Moment hierarchy for a compass-type model on the octahedral lattice, K = (−1, −1, −1)

Spins 1/2 with Pauli matrices σ = (X, Y, Z) sit on the infinite octahedral lattice (corner-sharing octahedra, as the anions of a cubic perovskite). Its 3D cell has three sites (A, B1, B2), and B1(−1,0,1) is B1 shifted by (−1,0,1) cells. Each cell's twelve bonds form three symmetry classes:
class 1, K₁ = −1: x-bonds A–B1, A–B1(−1,0,1), A–B2(−1,0,0), A–B2(0,1,0); y-bonds A–B1(−1,0,0), A–B1(0,0,1), A–B2, A–B2(−1,1,0) (making a connected net)
class 2, K₂ = −1: z-bonds B1–B2, B1–B2(0,1,−1) (making chains)
class 3, K₃ = −1: z-bonds B1–B2(0,1,0), B1–B2(0,0,−1) (making chains)
H = Σ K σᵞᵢσᵞⱼ counts each bond once. Here γ is the bond's own axis. Bound the ground-state energy per site, e.

Bounds and proved ranges are rounded outwards (lower ends down, upper ends up). Gaps and percentages come from the printed numbers.

Let k₁, k₂, k₃ be the means of ⟨σᵞσᵞ⟩ over each class. Then e = −(8/3)k₁ − (2/3)k₂ − (2/3)k₃. A symmetry that permutes the bonds' axes permutes X, Y and Z with them, by a rotation that includes time reversal if the permutation is odd. Squares give a first bound. Products are symmetrized, so that anticommuting strings cancel, and a string outside H is bounded by ±1.
Call B1 site 0 and A, A(1,0,−1), A(1,0,0), A(0,0,−1), B2, B2(0,1,−1), B2(0,1,0), B2(0,0,−1) sites 1 to 8, with T₁ = X₀X₁+X₀X₂+Y₀Y₃+Y₀Y₄, T₂ = Z₀Z₅+Z₀Z₆ and T₃ = Z₀Z₇+Z₀Z₈. For V = −3.5 + T₁ + 0.5 T₂ + 0.5 T₃,
  0 ≤ V² = 12.25 − 7T₁ − 3.5 T₂ − 3.5 T₃ + T₁² + T₁T₂ + T₁T₃ + 0.25 T₂² + 0.5 T₂T₃ + 0.25 T₃².
On average T₁ = 4k₁, T₂ = 2k₂, T₃ = 2k₃, T₁² ≤ 8, T₁T₂ = 0, T₁T₃ = 0, T₂² ≤ 4, T₂T₃ ≤ 4 and T₃² ≤ 4, so −28k₁ − 7k₂ − 7k₃ ≥ −24.25.
Multiplying by 2/21 gives e ≥ −2.3096.

Any state bounds e from above. These repeat a unit along the given cell vectors, perhaps with commuting or disjoint gates on top, so that interval arithmetic can evaluate them on the infinite lattice.
optimized unit | repeated by | e ≤
three unentangled spins | (1,0,0) (0,1,0) (0,0,1) | −1.6666
three spins with 12 commuting gates exp(−iθSᶻSᶻ), one a bond, in local axes | (1,0,0) (0,1,0) (0,0,1) | −1.7799
one 12-site cluster | (2,0,0) (0,1,1) (0,1,−1) | −1.7416
one 12-site cluster joined by three 4-site gates | (1,1,0) (1,0,−2) (1,−1,0) | −1.7646

The matrix ⟨P†Q⟩ over any list of operators is positive semidefinite in every state. A ground state averaged over symmetries keeps its energy, so entries can be equated under translations and 8 point operations, and many vanish or coincide by spin symmetries and time reversal. Optimizing over the remaining entries, or moments, is a semidefinite program, whose dual certificate is verified in interval arithmetic. Lists are centred on A and B1, with 1 included, and reach is the sum of an operator's sites' distances from the centre, in bonds. For example, with A, B1, B2, B2(−1,0,0) as sites 0 to 3, the matrix's real part includes
P \ Q | X₀ | X₁ | X₃ | iZ₀Y₂
X₀ | 1 | k₁ | k₁ | k₁
X₁ | k₁ | 1 | ⟨X₁X₃⟩ | 0
X₃ | k₁ | ⟨X₁X₃⟩ | 1 | 0
iZ₀Y₂ | k₁ | 0 | 0 | 1

rung | operators added (how many at each centre) | moments | e ≥ | relative gap to −1.7799 | uncertified k₁, k₂, k₃ | seconds
1 | X, Y, Z to reach 1 (27+27); H's own bond strings to reach 1 (8+8) | 14 | −2.3095 | 30% | 0.58, 0.58, 0.58 | <0.1
2 | X, Y, Z to reach 2 (117+117); H's own bond strings to reach 2 (16+16) | 106 | −2.3095 | 30% | 0.58, 0.58, 0.58 | <0.1
3 | other Pauli strings on bonds to reach 1 (64+64) | 112 | −1.9878 | 12% | 0.43, 0.64, 0.63 | <0.1
4 | products of spins two steps apart to reach 2 (450+450) | 1322 | −1.9558 | 9.9% | 0.43, 0.60, 0.59 | 1
5 | X, Y, Z to reach 4 (699+699); other Pauli strings on bonds to reach 4 (768+768) | 6586 | −1.8832 | 5.8% | 0.38, 0.65, 0.64 | 72
Three-spin products live on connected triples.

Starting from rung 4's −1.9558, each group of operators is either dropped or extended by one shell, and the extensions' gains were used to choose rung 5:
operators | e ≥ if dropped | next reach (how many) | moments | e ≥ if extended
X, Y, Z | −1.9590 | 3 (321+321) | 1438 | −1.9136
H's own bond strings | −1.9558 | 3 (56+56) | 1758 | −1.9551
other Pauli strings on bonds | −1.9706 | 2 (128+128) | 1485 | −1.9481
products of spins two steps apart | −1.9878 | not run | – | –
three-spin products | absent | 2 (756+756) | 1485 | −1.9290
Dropping products of spins two steps apart costs most, 0.032 or 18% of that rung's gap. Of the extensions that were run, that of X, Y, Z gains most, 0.0422 or 24% of that rung's gap. Adding other Pauli strings on bonds gained 0.3217 at first, but only 0.0148 of that is lost by dropping them now.

Rung 5 raises the −2.3096 worked out above to −1.8832, with a separate certificate that isn't printed. So −1.8832 ≤ e ≤ −1.7799, which is 0.1133 to 0.2166 below the unentangled state's −1.6666. Diagonalizing 12 sites with periods (1,1,1) (1,1,−1) (1,−1,1) gives an uncertified −1.8244. Minimizing and maximizing a mean under rung 4 and e ≤ −1.7799 bounds it too.
symmetry-averaged mean | rung 5, uncertified | best trial state | proved range
k₁ | 0.384 | 0.311 | 0.215 to 0.544
k₂ | 0.646 | 0.715 | 0.192 to 0.909
k₃ | 0.644 | 0.711 | 0.108 to 0.906

At other values of K₃, rung 4 and a state with commuting gates, its repeating unit and angles chosen afresh for each row, give these bounds, beside the rung's uncertified means:
K₃ | e ≥ | e ≤ | relative gap | k₁ | k₂ | k₃
−1.75 | −2.2999 | −2.1716 | 5.9% | 0.34 | 0.75 | 0.76
−1.5 | −2.1762 | −2.0346 | 7.0% | 0.37 | 0.71 | 0.72
−1.25 | −2.0608 | −1.9033 | 8.3% | 0.40 | 0.66 | 0.66
−0.75 | −1.8636 | −1.6677 | 12% | 0.47 | 0.55 | 0.51
−0.5 | −1.7860 | −1.5741 | 13% | 0.49 | 0.51 | 0.41
0 | −1.7167 | −1.5180 | 13% | 0.54 | 0.42 | −0.06